Exactly solvable pieces for the spin-5/2 Heisenberg model on the dice lattice with the diagonals of its squares, J = (1, 1, −1/4)

Spins 5/2 sit on the infinite dice lattice with the diagonals of its squares. Its 2D cell has three sites (A, B1, B2), and B1(1,0) is B1 shifted by (1,0) cells. Each cell's twelve bonds form three symmetry classes:
class 1, J₁ = 1: A–B1, A–B1(1,0), A–B1(0,1), A–B2, A–B2(0,1), A–B2(−1,1) (making a connected net)
class 2, J₂ = 1: B1–B2, B1–B2(−1,0), B1–B2(−1,1) (diagonals, making a connected net)
class 3, J₃ = −1/4: A–A(1,0), A–A(0,1), A–A(1,−1) (diagonals, making a connected net)
H = Σ J Sᵢ·Sⱼ counts each bond once, with ħ = 1. Bound the ground-state energy per site, e.

Decimal bounds are rounded outwards (lower ones down, upper ones up). Gaps and percentages come from the printed numbers.

Let cₖ be the mean of ⟨S·S⟩ over class k. The classes have 2, 1 and 1 bonds per site, so e = 2c₁ + c₂ − (1/4)c₃. An operator inequality on a small piece, averaged over its symmetry copies, constrains c₁, c₂ and c₃ in any state. Minimizing e under such constraints gives a lower bound. A piece's sites are numbered as listed, and a sum of spins shares its letter with its quantum number.

Single bonds allow −35/4 ≤ c₁, c₂, c₃ ≤ 25/4, so e ≥ −445/16, with the optimum c = (−35/4, −35/4, 25/4).

Stars.
(a) On the six-arm star {A, B1, B2, B1(1,0), B1(0,1), B2(0,1), B2(−1,1)}, K = S₂+…+S₇ and T = S₁+K give S₁·K = (1/2)T(T+1) − (1/2)K(K+1) − 35/8, with minimum −40 at (K, T) = (15, 25/2) (next −75/2 at (14, 23/2), then −35 at (13, 21/2)). Its six bonds of class 1 give 6c₁ ≥ −40, which the last optimum's −105/2 violates.
(b) The six-arm star {B1, A, B2, A(−1,0), A(0,−1), B2(−1,0), B2(−1,1)} has the levels of (a). Its bonds 1–2, 1–4, 1–5 (class 1) and 1–3, 1–6, 1–7 (class 2) give 3c₁ + 3c₂ ≥ −40, which the last optimum's −105/2 violates.
By c₃ ≤ 25/4, (a) and (b), e = (1/4)(−c₃) + (1/6)(6c₁) + (1/3)(3c₁ + 3c₂) ≥ −25/16 − 20/3 − 40/3 = −345/16, now at c = (−20/3, −20/3, 25/4).

Simplices.
(c) On the triangle {A, B1, B2}, T = S₁+S₂+S₃ gives S₁·S₂ + S₁·S₃ + S₂·S₃ = (1/2)T(T+1) − 105/8, with minimum −51/4 at T = 1/2 (next −45/4 at 3/2, then −35/4 at 5/2). Its bonds 1–2, 1–3 (class 1) and 2–3 (class 2) give 2c₁ + c₂ ≥ −51/4, which the last optimum's −20 violates.
By c₃ ≤ 25/4 and (c), e = (1/4)(−c₃) + (2c₁ + c₂) ≥ −25/16 − 51/4 = −229/16, now at c = (−17/6, −85/12, 25/4).

Complete multipartite pieces gain nothing, as c = (−17/6, −85/12, 25/4) still satisfies all 12 inequalities kept for these pieces, which aren't listed here.

Pieces with weighted inner bonds.
(d) On the three-triangle windmill {A, B1, B2(−1,1), B2, B1(1,0), B1(0,1), B2(0,1)}, K = S₂+S₃, L = S₄+S₅, M = S₆+S₇, N = K+L+M and T = S₁+N give 6S₁·N + 5S₆·S₇ + 5S₄·S₅ + 5S₂·S₃ = 3T(T+1) − 3N(N+1) + (5/2)M(M+1) + (5/2)L(L+1) + (5/2)K(K+1) − 315/2, with minimum −765/4 at (K, L, M, N, T) = (2, 2, 2, 6, 7/2), (2, 2, 3, 7, 9/2), (2, 3, 3, 8, 11/2) and (3, 3, 3, 9, 13/2) (next −745/4), up to swapping like groups of sites. Its bonds 1–2, 1–3, 1–4, 1–5, 1–6, 1–7 (class 1) and 2–3, 4–5, 6–7 (class 2), counted with their weights, give 36c₁ + 15c₂ ≥ −765/4, which the last optimum's −833/4 violates.
(e) The three-triangle windmill {B1, A, B2(−1,1), B2, A(0,−1), A(−1,0), B2(−1,0)} has the levels of (d). Its bonds 1–2, 1–5, 1–6, 2–3, 4–5, 6–7 (class 1) and 1–3, 1–4, 1–7 (class 2), counted with their weights, give 33c₁ + 18c₂ ≥ −765/4, which the last optimum's −221 violates.
By c₃ ≤ 25/4, (d) and (e), e = (1/4)(−c₃) + (1/51)(36c₁ + 15c₂) + (2/51)(33c₁ + 18c₂) ≥ −25/16 − 15/4 − 15/2 = −205/16, now at c = (−15/4, −15/4, 25/4).

Trial states give upper bounds.
Point the spins in a plane, with A at 0°, B1 at 120°, B2 at 240° in every cell. Then c₁ = (25/4)cos 120°, c₂ = (25/4)cos 120° and c₃ = (25/4)cos 0°, so e ≤ −175/16 = −10.9375.
Put B2 down and A and B1 up in every cell. Then 3 of 6, 3 of 3 and 0 of 3 bonds are antiparallel, so c = (0, −25/4, 25/4) and e ≤ −125/16 = −7.8125.
On each antiparallel bond, with i up and j down, now apply exp(−2iθ SˣᵢSʸⱼ), and write s = sin θ, u = cos θ. These gates commute, and a partner of spin S shortens a site's mean spin by u^(2S). Summing 2S over a site's partners gives m = 15 (A, B1) and 30 (B2). With g = uᵐ⁻¹, a gated bond's ⟨S·S⟩ is multiplied by gᵢgⱼ + s(gᵢ + gⱼ), and any other's by u^(2S) for each partner that its ends don't share:
  c₁ = (25/8)u¹⁰ − (25/8)u⁴³ − (25/8)su¹⁴ − (25/8)su²⁹
  c₂ = −(25/4)u⁴³ − (25/4)su¹⁴ − (25/4)su²⁹
  c₃ = (25/4)u²⁰
At s = 0.05, c ≈ (−0.17935, −6.53097, 6.09550) and e ≤ −8.4135.

Each row keeps the pieces above it, except in the last column. Gaps run from the exact fractions above to the −175/16 of the coplanar state, relative to its magnitude.
pieces added | inequalities kept for these pieces (the strongest for each left side) | e ≥ | gap | e ≥ from these and single bonds
single bonds | 6 | −27.8125 | 154% | −27.8125
stars | 13 | −21.5625 | 97% | −21.5625
simplices | 5 | −14.3125 | 31% | −14.3125
complete multipartite pieces | 12 | −14.3125 | 31% | −24.0625
pieces with weighted inner bonds | 1095 | −12.8125 | 17% | −12.8125
The last column also rests on:
  2c₁ + 2c₂ ≥ −30, from equal weights on the square {A, B1, B2, B2(−1,1)} (opposite corners first)
  4c₁ ≥ −30, from equal weights on the square {A, A(1,0), B1(1,0), B2(0,1)} (opposite corners first)
  for complete multipartite pieces, e = (1/4)(−c₃) + (1/2)(2c₁ + 2c₂) + (1/4)(4c₁) ≥ −25/16 − 15 − 15/2 = −385/16
Of the inequalities kept in all rows together, 1118 aren't printed above, as no bound in the table needs them.

So −12.8125 ≤ e ≤ −10.9375. The coplanar state, with c = (−25/8, −25/8, 25/4), leaves slack 0 in c₃ ≤ 25/4, 255/8 in (d) and 255/8 in (e). Multiplied by 1/4, 1/51 and 2/51, that is 0%, 33% and 67% of the gap of 15/8. With e ≤ −175/16, single bonds and the lettered inequalities force −6.667 ≤ c₁ ≤ −0.312; c₂ ≤ 3.959; c₃ ≥ −1.250.

Varying J₂ alone also uses:
  21c₁ + 22c₂ ≥ −745/4, from weights 11 (1–2, 1–3, 1–4) and 5 (2–3, 2–4) on the braced square {B1, A, B2, B2(−1,1)}
  12c₁ + 3c₂ ≥ −245/4, from weights 2 (1–2, 1–3, 1–4, 1–5, 1–6, 1–7) and 1 (2–3, 4–5, 6–7) on the three-triangle windmill {A, B1, B2(−1,1), B2, B1(1,0), B1(0,1), B2(0,1)}
  48c₁ + 15c₂ ≥ −965/4, from weights 8 (1–2, 1–3, 1–4, 1–5, 1–6, 1–7) and 5 (2–3, 4–5, 6–7) on the three-triangle windmill {A, B1, B2(−1,1), B2, B1(1,0), B1(0,1), B2(0,1)}
  39c₁ + 24c₂ ≥ −965/4, from weights 8 (1–2, 1–3, 1–4, 1–5, 1–6, 1–7) and 5 (2–3, 4–5, 6–7) on the three-triangle windmill {B1, A, B2(−1,1), B2, A(0,−1), A(−1,0), B2(−1,0)}
The bound is then a broken line:
J₂ | optimal c | e ≥
0 to 1/2 | (−20/3, 25/4, 25/4) | −715/48 + (25/4)J₂
1/2 to 5/8 | (−65/12, 5/4, 25/4) | −595/48 + (5/4)J₂
5/8 to 5/6 | (−25/6, −11/4, 25/4) | −475/48 − (11/4)J₂
5/6 to 12/11 | (−15/4, −15/4, 25/4) | −145/16 − (15/4)J₂
12/11 to 16/13 | (−11/4, −67/12, 25/4) | −113/16 − (67/12)J₂
16/13 to 2 | (−1675/708, −1465/236, 25/4) | −17825/2832 − (1465/236)J₂